LiHe₃⁸⁺ as an irregular cluster: a lower bound from the local energy of a combination of Slater functions

An electron moves around these fixed nuclei, with positions (x, y, z) in bohr:
  1: charge 3 at (−0.09, 0.17, −0.11)
  2: charge 2 at (−0.3, −0.23, 0.2)
  3: charge 2 at (0.23, −0.39, −0.08)
  4: charge 2 at (0.36, 0.05, 0.22)
E is the ground-state energy. In atomic units, without the constant repulsion between the nuclei, H = −∇²/2 + V, where V is the sum over the nuclei of −(charge)/(distance from the nucleus). Write Δ for ∇².
A variational calculation with many Gaussians gives E ≈ −15.67 (computed). The task is to prove a lower bound without a basis set.

Terms that are alike share a coefficient, and are written as sums:
  Σ is over all the nuclei
  Σ_A is over nucleus 1
  Σ_C is over nucleus 3
  Σ_D is over nucleus 4
  Σ_K is over the pair (1, 2), 0.55 apart
  Σ_L is over the pair (1, 4), 0.57 apart
  Σ_M is over the pair (3, 4), 0.55 apart
  Σ_N is over the pair (2, 3), 0.62 apart
  Σ_O is over the pair (1, 3), 0.65 apart
  Σ_P is over the pair (2, 4), 0.72 apart
Inside a sum, a is the electron's distance from the first nucleus and b from the second. So |∇a| = 1 and Δa = 2/a, and c = ∇a·∇b is the cosine of the angle between the directions to the two nuclei. Also r² = x² + y² + z².

For a positive function P, which may have cusps but no kink across a surface, the local energy of φ = P is
  W = Hφ/φ = V − ΔP/(2P).
For any state ψ, integration by parts gives ⟨ψ|H − W|ψ⟩ = ∫|∇ψ − ψ∇φ/φ|²/2 ≥ 0, so E ≥ inf W (Barta's inequality). If P is a linear combination of fixed functions, W ≥ a given bound is one linear constraint on the coefficients for each point, so the best bound comes from linear programs, and needs no integrals. Only a few constraints are active. Adding a multiple of f to P changes W at the rate ((V − W)f − Δf/2)/P. The sum of these rates, weighted by the active constraints' Lagrange multipliers, is the rate at which the best bound starts to change, so it gives the coefficient's sign. The exception is an f that outgrows P far away, as a negative coefficient would then make P negative. Limits are for ε → 0⁺. Where W diverges, the constraint is that its leading coefficient is not negative, and the rates are those of that coefficient. The rates use the printed coefficients. Multipliers and optimized values are only computed. The multipliers add up to 1, apart from those where W diverges, and negligible ones are left out. “Proved” means that P > 0 and W ≥ the bound were verified for all configurations by interval arithmetic on boxes, with 1/r as a coordinate far away, and with each pole bounded through its coefficient. Proved bounds are rounded down, and the gaps and their percentages come from the bounds and E as printed.

Far away, W tends to −k²/2 if P falls off as exp(−kr), so the bound can only approach E if k ≤ √(−2E) ≈ 5.60. Start with equal orbitals on all the nuclei, P = Σ(exp(−5.1a)). At a nucleus, W has a pole with coefficient 5.1/P minus the charge. For one nucleus of each kind:
  nucleus 1: P ≈ 1.153, coefficient 1.423
  nucleus 2: P ≈ 1.129, coefficient 2.517
  nucleus 3: P ≈ 1.140, coefficient 2.474
  nucleus 4: P ≈ 1.141, coefficient 2.470
No pole is negative, and E ≥ −23.8 is proved, which leaves a gap of 8.1 to the computed E. W is lowest at (0.03, −0.07, 0.04), 0.31 from nucleus 1, which is constraint (1).

Each new term comes from a scan of simple ones, with exponents and constants sized from the variational calculation. Every candidate in turn is added, with all the coefficients roughly optimized, and is set aside if that fails or makes them very large. One of the rest is picked by how close its bound comes to the computed E, with a penalty for a long formula. The other candidates shown are sampled afterwards, favouring those that gain, but leaving out any that beat it or nearly tie. Pairs of the candidates shown are tried too, though some may be skipped. A pair is kept only if it looks clearly better than those tried that include the term picked and have no tiny coefficient. The search also tries dropping a term that it added earlier. These tries are reported only when they are adopted.

Round 1. About 210 candidates are tried for a term βf, including these:
  f = Σ_P(ab exp(−7.5a − 7.5b)), Δf = Σ_P((2a/b + 2b/a − 15a(2 + c) − 15b(2 + c) + 2c + 112.5ab(1 + c)) exp(−7.5a − 7.5b)).
  f = Σ_M((a + b)² exp(−2.55a − 2.55b)), Δf = Σ_M((4(a + b)/a − 5.1(a + b)²/a + 4(a + b)/b − 5.1(a + b)²/b + 4(1 + c) − 20.4(1 + c)(a + b) + 13.005(1 + c)(a + b)²) exp(−2.55a − 2.55b)). It outgrows P far away, so β ≥ 0.
  f = Σ_C(exp(−5.1a)/(1 + a)), Δf = Σ_C((−10.2/(a(1 + a)) + 26.01/(1 + a) − 2/(a(1 + a)²) + 10.2/(1 + a)² + 2/(1 + a)³) exp(−5.1a)).
  f = exp(−5.1√(0.2 + r²)), Δf = (26.01r²/(0.2 + r²) + 5.1r²/((0.2 + r²)√(0.2 + r²)) − 15.3/√(0.2 + r²)) exp(−5.1√(0.2 + r²)).
  f = Σ_O(exp(−4.08a − 1.02b)), Δf = Σ_O((−8.16/a − 2.04/b + 1.0404(17 + 8c)) exp(−4.08a − 1.02b)).
  f = Σ_P(ab exp(−5a − 5b)), Δf = Σ_P((2a/b + 2b/a − 10a(2 + c) − 10b(2 + c) + 2c + 50ab(1 + c)) exp(−5a − 5b)).
With all the coefficients optimized again:
  f | rate at (1) | best β | bound
  Σ_P(ab exp(−7.5a − 7.5b)) | 0.014 | 250 | −22.8
  Σ_M((a + b)² exp(−2.55a − 2.55b)) | 0.32 | 2.1 | −23.3
  Σ_C(exp(−5.1a)/(1 + a)) | −0.57 | −0.69 | −23.3
  exp(−5.1√(0.2 + r²)) | 2.4 | 4.5 | −18.8
  Σ_O(exp(−4.08a − 1.02b)) | 2.7 | 7.5 | −20.8
  Σ_P(ab exp(−5a − 5b)) | 0.076 | 140 | −21.0
Keep exp(−5.1√(0.2 + r²)), so that P = Σ(exp(−5.1a)) + β exp(−5.1√(0.2 + r²)).
With β = 4.5, E ≥ −18.9 is proved, which leaves a gap of 3.2.
At the optimum, the active constraints are:
  (1) (0.2, −0.19, 0.12), 0.28 from nucleus 3: multiplier 0.57
  (2) (−0.059, 0.087, −0.046), 0.11 from nucleus 1: multiplier 0.43

Round 2. About 210 candidates are tried for a term γf, including these:
  f = Σ_M(exp(−4.08a − 1.02b)), Δf = Σ_M((−8.16/a − 2.04/b + 1.0404(17 + 8c)) exp(−4.08a − 1.02b)).
  f = Σ_D(a² exp(−5.1a)), Δf = Σ_D((6 − 30.6a + 26.01a²) exp(−5.1a)). It outgrows P far away, so γ ≥ 0.
  f = Σ_K(exp(−5.1a)/(1 + b)), Δf = Σ_K((−10.2/(a(1 + b)) + 26.01/(1 + b) − 2/(b(1 + b)²) + 10.2c/(1 + b)² + 2/(1 + b)³) exp(−5.1a)).
  f = Σ_A(exp(−10a)), Δf = Σ_A((100 − 20/a) exp(−10a)).
With all the coefficients optimized again:
  f | rates at (1), (2) | weighted sum | best γ | bound
  Σ_M(exp(−4.08a − 1.02b)) | 1.9, −1.1 | 0.61 | no gain (meaning under about 1% of what is left to gain)
  Σ_D(a² exp(−5.1a)) | 0.0088, −0.24 | −0.098 | no gain
  Σ_K(exp(−5.1a)/(1 + b)) | −0.45, 5.2 | 2.0 | 1.5 | −18.3
  Σ_A(exp(−10a)) | −0.23, 5.7 | 2.3 | 1.2 | −18.1
Some of their pairs, including the one that looked best, as γf + δg:
  f | g | best γ, δ | bound
  Σ_M(exp(−4.08a − 1.02b)) | Σ_K(exp(−5.1a)/(1 + b)) | 0.60, 1.5 | −17.7
  Σ_M(exp(−4.08a − 1.02b)) | Σ_A(exp(−10a)) | 0.023, 1.0 | −18.1
  Σ_K(exp(−5.1a)/(1 + b)) | Σ_A(exp(−10a)) | 0.096, 1.2 | −18.0
Keep Σ_M(exp(−4.08a − 1.02b)) and Σ_K(exp(−5.1a)/(1 + b)), so that P = Σ(exp(−5.1a)) + β exp(−5.1√(0.2 + r²)) + γ Σ_M(exp(−4.08a − 1.02b)) + δ Σ_K(exp(−5.1a)/(1 + b)).
With δ = 1.6, γ = 0.7 and β = 13, E ≥ −17.8 is proved, which leaves a gap of 2.1.
At the optimum, the active constraints are:
  (1) (−0.07, −0.37, 0.13), 0.28 from nucleus 2: multiplier 0.63
  (2) (0.28, −0.08, 0.13), 0.18 from nucleus 4: multiplier 0.3
  (3) (−0.02, 0.14, −0.09), 0.079 from nucleus 1: multiplier 0.07

Round 3. So far k = 5.1. Try other values in P = Σ(exp(−ka)) + β exp(−k√(0.2 + r²)) + γ Σ_M(exp(−0.8ka − 0.2kb)) + δ Σ_K(exp(−ka)/(1 + b)), optimizing the coefficients for each:
  k = 4: −19.18
  k = 4.4: −18.47
  k = 4.8: −17.90
  k = 5.1: −17.72
  k = 5.2: −17.73
  k = 5.5: −17.95
So k stays at 5.1.

Round 4. About 210 candidates are tried for a term ηf, including these:
  f = Σ_N((b − a) exp(−5.1b)), Δf = Σ_N((−2/a + 2/b − 10.2(b − a)/b + 10.2(c − 1) + 26.01(b − a)) exp(−5.1b)).
  f = y exp(−5.1√(0.5 + r²))/(0.5 + r²), Δf = (−25.5y/((0.5 + r²)√(0.5 + r²)) − 10y/(0.5 + r²)² + 26.01r²y/(0.5 + r²)² + 25.5r²y/((0.5 + r²)²√(0.5 + r²)) + 8r²y/(0.5 + r²)³) exp(−5.1√(0.5 + r²)).
  f = Σ_P(ab exp(−5a − 5b)).
  f = Σ_N(exp(−2.55a − 2.55b)), Δf = Σ_N((−5.1/a − 5.1/b + 13.005(1 + c)) exp(−2.55a − 2.55b)).
  f = Σ_N(exp(−2.55a − 2.55b)/(a + b)), Δf = Σ_N((−5.1/(a(a + b)) − 5.1/(b(a + b)) + 13.005(1 + c)/(a + b) − 2/(a(a + b)²) − 2/(b(a + b)²) + 10.2(1 + c)/(a + b)² + 4(1 + c)/(a + b)³) exp(−2.55a − 2.55b)).
  f = Σ_O(ab exp(−7.5a − 7.5b)), Δf = Σ_O((2a/b + 2b/a − 15a(2 + c) − 15b(2 + c) + 2c + 112.5ab(1 + c)) exp(−7.5a − 7.5b)).
  f = Σ_N(exp(−1.02a − 4.08b)), Δf = Σ_N((−2.04/a − 8.16/b + 1.0404(17 + 8c)) exp(−1.02a − 4.08b)).
With all the coefficients optimized again:
  f | rates at (1), (2), (3) | weighted sum | best η | bound
  Σ_N((b − a) exp(−5.1b)) | 1.2, 0.39, 0.033 | 0.88 | 0.95 | −17.17
  y exp(−5.1√(0.5 + r²))/(0.5 + r²) | −0.083, −0.016, −0.015 | −0.058 | −5.4 | −17.48
  Σ_P(ab exp(−5a − 5b)) | 0.015, 0.0053, −0.014 | 0.010 | 54 | −17.43
  Σ_N(exp(−2.55a − 2.55b)) | 1.8, −0.27, −0.64 | 1.0 | 0.18 | −17.58
  Σ_N(exp(−2.55a − 2.55b)/(a + b)) | 4.7, −0.51, −0.66 | 2.8 | 0.081 | −17.56
  Σ_O(ab exp(−7.5a − 7.5b)) | −0.0010, −0.00072, −0.0067 | −0.0013 | −120 | −17.59
  Σ_N(exp(−1.02a − 4.08b)) | 0.84, −0.39, −0.64 | 0.37 | 0.25 | −17.66
Keep Σ_N((b − a) exp(−5.1b)), so that P = Σ(exp(−5.1a)) + β exp(−5.1√(0.2 + r²)) + γ Σ_M(exp(−4.08a − 1.02b)) + δ Σ_K(exp(−5.1a)/(1 + b)) + η Σ_N((b − a) exp(−5.1b)).
With η = 0.95, δ = 1, γ = 0.6 and β = 8, E ≥ −17.22 is proved, which leaves a gap of 1.6.

Round 5. About 210 candidates are tried for a term ζf, including these:
  f = Σ_L((b² − a²) exp(−10b)), Δf = Σ_L((20a²/b − 60b − 100a² + 40ac + 100b²) exp(−10b)).
  f = Σ_K((b − a) exp(−5.1b)), Δf = Σ_K((−2/a + 2/b − 10.2(b − a)/b + 10.2(c − 1) + 26.01(b − a)) exp(−5.1b)).
  f = Σ_N(exp(−5.1b)/(1 + a)), Δf = Σ_N((−10.2/(b(1 + a)) + 26.01/(1 + a) − 2/(a(1 + a)²) + 10.2c/(1 + a)² + 2/(1 + a)³) exp(−5.1b)).
  f = Σ_P(exp(−1.02a − 4.08b)), Δf = Σ_P((−2.04/a − 8.16/b + 1.0404(17 + 8c)) exp(−1.02a − 4.08b)).
With all the coefficients optimized again:
  f | best ζ | bound
  Σ_L((b² − a²) exp(−10b)) | 0.69 | −16.92
  Σ_K((b − a) exp(−5.1b)) | 0.66 | −17.15
  Σ_N(exp(−5.1b)/(1 + a)) | −0.41 | −17.07
  Σ_P(exp(−1.02a − 4.08b)) | 0.33 | −16.96
Keep Σ_L((b² − a²) exp(−10b)), so that P = Σ(exp(−5.1a)) + β exp(−5.1√(0.2 + r²)) + γ Σ_M(exp(−4.08a − 1.02b)) + δ Σ_K(exp(−5.1a)/(1 + b)) + η Σ_N((b − a) exp(−5.1b)) + ζ Σ_L((b² − a²) exp(−10b)).
With ζ = 0.7, η = 0.9, δ = 1.4, γ = 0.63 and β = 9.9, E ≥ −16.94 is proved, which leaves a gap of 1.3.

In all, P = Σ(exp(−5.1a)) + 9.9 exp(−5.1√(0.2 + r²)) + 0.63 Σ_M(exp(−4.08a − 1.02b)) + 1.4 Σ_K(exp(−5.1a)/(1 + b)) + 0.9 Σ_N((b − a) exp(−5.1b)) + 0.7 Σ_L((b² − a²) exp(−10b))
gives E ≥ −16.94. The gap is 8.1% of the binding energy, −E.